Bounds on ground-state correlations in the Hubbard model on the decorated diamond lattice at n = 11/12

Spin-½ electrons move on an infinite three-dimensional lattice with sites A, B, C, D, E and F in each cell. Each cell's bonds, with the far end's cell offset in brackets, are A–C, B–C, B–D, B–E, B–F, D–A(1,0,0), E–A(0,1,0), F–A(0,0,1). Coordination numbers are 4 for A and B, and 2 for C, D, E and F.

  H = −Σ_bonds t T_ij + Σ_sites U d_i,

with T_ij = Σ_σ (c†_iσ c_jσ + h.c.), n_i = n_i↑ + n_i↓ and d_i = n_i↑ n_i↓. Here t = 1 and U = 10. There are n = 11/12 electrons per site, or 11/2 per cell, and e is the ground-state energy per site. What can be proved about ⟨d(A000)⟩ and ⟨n(A000)⟩ and about other local means, in any ground state averaged over the translations and point symmetries of H? Sites are named by position, so B100 is site B of cell (1,0,0).

Bounds and proved ranges are rounded outwards (lower ends down, upper ends up). Percentages and ratios come from the printed numbers.

Averaging also over spin rotations changes none of the means bounded here. The state's expectation values (moments) have the given density, and obey four more kinds of constraint. Minimizing and maximizing a mean over all symmetric moments that do so is a semidefinite program, whose dual certifies the range.

Positivity: ⟨O†O⟩ ≥ 0 for every O on one bond, and for all linear combinations of the following. Operators are taken from windows: those of radius 0 to 4, counted in bonds, around the site C000 hold 1, 3, 9, 15 and 33 sites. The largest supplies c_i; b_i. That of radius 3 supplies S_i; {n_i, n_i²}; c_i c_i; c†_i c_j; c_i c_j; ñ_i c_j; S_i c_j; c†_i c_j c_j; S_i S_j. Here a pair i, j is a bond; ñ_i = n_i − 1; b_iσ = (2n_i,−σ − 1)c_iσ; S is the spin. Adjoints and all spin components are included. These involve 840 moments and give e ≥ −0.570.

Energy: a ground state lies below every trial state. Uncorrelated sites, filled at random so as to minimize just the on-site terms, have energy 0. A Hartree–Fock state in a doubled cell (local spins up to 0.48, a net spin of 0.21 per site, densities that differ by up to 0.49 on equivalent sites) gives e ≤ −0.362. Separate rods holding 7/8 of the bonds, in matrix-product states of bond dimension 120, give e ≤ −0.408. So the moments' energy is held below −0.408.

Stationarity: ⟨[H, O]⟩ = 0 for every number-conserving O. A search among O of low degree gave 35 independent equations with no new moments, raising the bound to −0.567. Examples follow. We write P_ij = c†_i↑ c†_i↓ c_j↓ c_j↑ + h.c., X_ij = Σ_σ (c†_iσ c_jσ + h.c.) n_i,−σ, Y_ij = Σ_σ (c†_iσ c_jσ + h.c.)(n_i,−σ − n_j,−σ)², S_ij = ½ c†_i σ c_j + h.c. (σ being the Pauli matrices) and R_kij = c†_k↑ c†_k↓ (c_i↓ c_j↑ + c_j↓ c_i↑) + h.c.
O = Σ_σ c†_iσ c_jσ − h.c., with i = C100, j = A100, gives after merging equivalent terms
  −2⟨n(A100)⟩ + 2⟨n(C100)⟩ − ⟨T(A100,B100)⟩ − 10⟨X(A100,C100)⟩ + 10⟨X(C100,A100)⟩ + 3⟨T(D000,C100)⟩ = 0.
Without stationarity, the moments found at the lowest and highest ⟨d(A000)⟩ make it 2.59 and −2.60.
O = Σ_σ n_i,−σ c†_iσ c_jσ − h.c., with i = A100, j = C100, gives after merging equivalent terms
  4⟨d(A100)⟩ + ⟨X(A100,B100)⟩ − ⟨n(A100) n(C100)⟩ + 4⟨S(A100)·S(C100)⟩ + 2⟨P(A100,C100)⟩ + 5⟨X(A100,C100)⟩ − 5⟨X(C100,A100)⟩ + 5⟨Y(A100,C100)⟩ − 1.5⟨n(A100) T(D000,C100)⟩ + 6⟨S(A100)·S(D000,C100)⟩ + 3⟨R(A100,D000,C100)⟩ = 0.
Without stationarity, the moments found at the lowest and highest ⟨d(A000)⟩ make it −2.44 and 2.54.
O = Σ_σ n_i,−σ c†_iσ c_jσ − h.c., with i = C100, j = A100, gives after merging equivalent terms
  4⟨d(C100)⟩ − ⟨n(A100) n(C100)⟩ + 4⟨S(A100)·S(C100)⟩ + 2⟨P(A100,C100)⟩ − 5⟨X(A100,C100)⟩ + 5⟨X(C100,A100)⟩ + 5⟨Y(A100,C100)⟩ + 3⟨X(D000,C100)⟩ − 0.5⟨n(C100) T(A100,B100)⟩ + 2⟨S(C100)·S(A100,B100)⟩ + ⟨R(C100,A100,B100)⟩ = 0.
Without stationarity, the moments found at the lowest and highest ⟨d(A000)⟩ make it 0.43 and −0.14.

Stability: the state is a ground state of H − μN for some chemical potential μ, so ⟨O†[H − μN, O]⟩ ≥ 0. This is imposed for linear combinations of one-site operators from the window of radius 3. Since μ is unknown, they have to conserve N. For Hermitian O it is the sum rule ⟨[O, [H, O]]⟩ ≥ 0:
  O = d(A000) gives 4⟨X(A000,C000)⟩ ≥ 0;
  O = n(A000) gives 4⟨T(A000,C000)⟩ ≥ 0.

The table has the proved ranges as constraints are added, and then as some are weakened again.
constraints | ⟨d(A000)⟩ | ⟨n(A000)⟩ | seconds
single bonds and energy | 0.000 to 0.457 | 0.492 to 1.437 | <0.1
positivity and energy | 0.000 to 0.146 | 0.700 to 1.071 | 15
+ stationarity | 0.013 to 0.096 | 0.786 to 0.978 | 16
+ stability | 0.013 to 0.096 | 0.786 to 0.978 | 15
all four, with the mean-field ceiling −0.362 | 0.008 to 0.110 | 0.770 to 0.997 | 13
no energy ceiling | 0.000 to 0.819 | 0.086 to 1.783 | 11
no energy ceiling and no stability | 0.000 to 0.966 | 0.014 to 1.965 | 11
For ⟨d(A000)⟩, stationarity narrows the range by 43%. With no ceiling it is 9.9 times as wide, and there stability cuts 15% of the range. For ⟨n(A000)⟩, stationarity narrows the range by 48%. With no ceiling it is 8.8 times as wide, and there stability cuts 13% of the range.

With all constraints, the proved ranges are these, beside uncertified values.
mean | bonds apart | proved range | best trial state | mean field
⟨n(A000)⟩ | 0 | 0.786 to 0.978 | 0.874 | 0.872
⟨n(C000)⟩ | 0 | 0.886 to 0.982 | 0.938 | 0.939
⟨d(A000)⟩ | 0 | 0.013 to 0.096 | 0.028 | 0.027
⟨d(C000)⟩ | 0 | 0.006 to 0.047 | 0.015 | 0.015
⟨T(A000,C000)⟩ | 1 | 0.381 to 0.701 | 0.450 | 0.416
⟨T(C000,D000)⟩ | 2 | −0.232 to 0.152 | −0.012 | −0.054
⟨T(A000,B000)⟩ | 2 | −0.445 to 0.489 | 0.113 | 0.041
⟨S(A000)·S(C000)⟩ | 1 | −0.333 to 0.005 | −0.195 | −0.147
⟨S(C000)·S(D000)⟩ | 2 | −0.213 to 0.250 | 0.099 | 0.204
⟨S(A000)·S(B000)⟩ | 2 | −0.540 to 0.250 | 0.002 | 0.048
⟨n(A000) n(C000)⟩ | 1 | 0.729 to 0.884 | 0.798 | 0.797
⟨n(C000) n(D000)⟩ | 2 | 0.752 to 0.977 | 0.877 | 0.879
⟨n(A000) n(B000)⟩ | 2 | 0.467 to 0.984 | 0.754 | 0.746
⟨P(A000,C000)⟩ | 1 | −0.012 to 0.052 | 0.015 | 0.014

The sign of the spin correlation is left open for ⟨S(A000)·S(C000)⟩, ⟨S(C000)·S(D000)⟩ and ⟨S(A000)·S(B000)⟩. The ranges exclude none of the mean-field values. The energy itself is known to 39% of the 0.408 gained over the uncorrelated sites: −0.567 ≤ e ≤ −0.408.